A Delsarte–Yudin test of an eigenspace embedding of the Hoffman–Singleton graph with all antipodes as a ground state of 1/(r² + 2) on S²⁰

N = 100 classical particles lie on the unit sphere in ℝ²¹, and r is the chord between two. The energy E sums 1/(r² + 2) over all 4950 pairs, and E₀ is its minimum. The candidate is the vertices of the Hoffman–Singleton graph, which is distance-regular with intersection array {7, 6; 1, 1}, projected on the eigenspace −3 of its adjacency matrix and normalized, together with their negatives.

Bounds are rounded outwards (lower ones down, upper ones up). Unlike other decimals, differences from a bound (also as percentages) use its printed value, and shares of the slack are rounded so that they add up.

A vertex has 7, 42 others at graph distances 1, 2. The eigenvalue equation for the inner products t_i at distance i reads 7t₁ = −3, 1 + 6t₂ = −3t₁, so they are −3/7, 1/21. Their squares sum to 50/21 over all vertices, which confirms the dimension 50/(50/21) = 21. The negatives repeat each count with the opposite sign.

With t = x·y = 1 − r²/2, a pair has f(t) = 1/(4 − 2t). The zonal polynomials of S²⁰ are P₁ = t, P₂ = (21t² − 1)/20, P₃ = (23t³ − 3t)/20, P₄ = (575t⁴ − 138t² + 3)/440, … Decimals are calculated from unrounded values, and then rounded.
t | partners n | f | P₂ | P₃ | P₄
−1 | 1 | 1/6 | 1 | −1 | 1
−3/7 | 7 | 7/34 | 1/7 | −9/343 | −177/26411
−1/21 | 42 | 21/86 | −1/21 | 65/9261 | 1189/194481
1/21 | 42 | 21/82 | −1/21 | −65/9261 | 1189/194481
3/7 | 7 | 7/22 | 1/7 | 9/343 | −177/26411
So E/N = ½ Σ n f = 12.423514. The candidate's structure factors S_k = 1 + Σ n P_k are S₁ = 0, S₂ = 0, S₃ = 0, S₄ = 246500/101871, so it's a 3-design. Any configuration's S_k are sums of squares, and for h = Σ c_k P_k,
2E/N = 100c₀ − h(1) + Σ n (f − h) + Σ_(k≥1) c_k S_k.
A bound needs h ≤ f and c₁, c₂, … ≥ 0.

In an ideal 3-design, the 99 partners would have Σt = −1, Σt² = 79/21, Σt³ = −1. Gauss quadrature puts them at the roots of 819t² + 210t − 29, that is at −0.3559, 0.0995, with weights 23.82, 75.18. Let h touch f nearby. The divided differences of f at −1/3, −1/3, 1/7, 1/7 are
order 0: 3/14, 3/14, 7/26, 7/26
order 1: 9/98, 3/26, 49/338
order 2: 9/182, 21/338
order 3: 9/338
Newton's products expand as
t + 1/3 = 1/3 + P₁
(t + 1/3)² = 10/63 + (2/3) P₁ + (20/21) P₂
(t + 1/3)²(t − 1/7) = 4/441 + (212/1449) P₁ + (220/441) P₂ + (20/23) P₃
So h = 2095/8281 + (49025/380926) P₁ + (500/8281) P₂ + (90/3887) P₃. The slack f − h = (9/338)(t + 1/3)²(t − 1/7)²/(2 − t) is nonnegative on [−1, 1). Hence E₀/N ≥ (100c₀ − h(1))/2 = (100 × 2095/8281 − 7705/16562)/2, and
12.41682 ≤ E₀/N ≤ 12.42352.

These bounds differ by 0.00670, which is 6.4% of the 0.104 saved over random positions. Of the slack, 38.5% comes from t = −1, 1.7% from t = −3/7, 12.1% from t = −1/21, 5.7% from t = 1/21 and 42.0% from t = 3/7. The candidate is not a ground state: numerical descent reaches a verified E/N ≤ 12.41768, which is below the candidate's E/N by 0.00583, or 87% of the gap. So 12.41682 ≤ E₀/N ≤ 12.41768.

Lower degrees give 12.31 (degree 1, contacts at −0.01) and 12.391 (degree 2, contacts at −1, 0.028).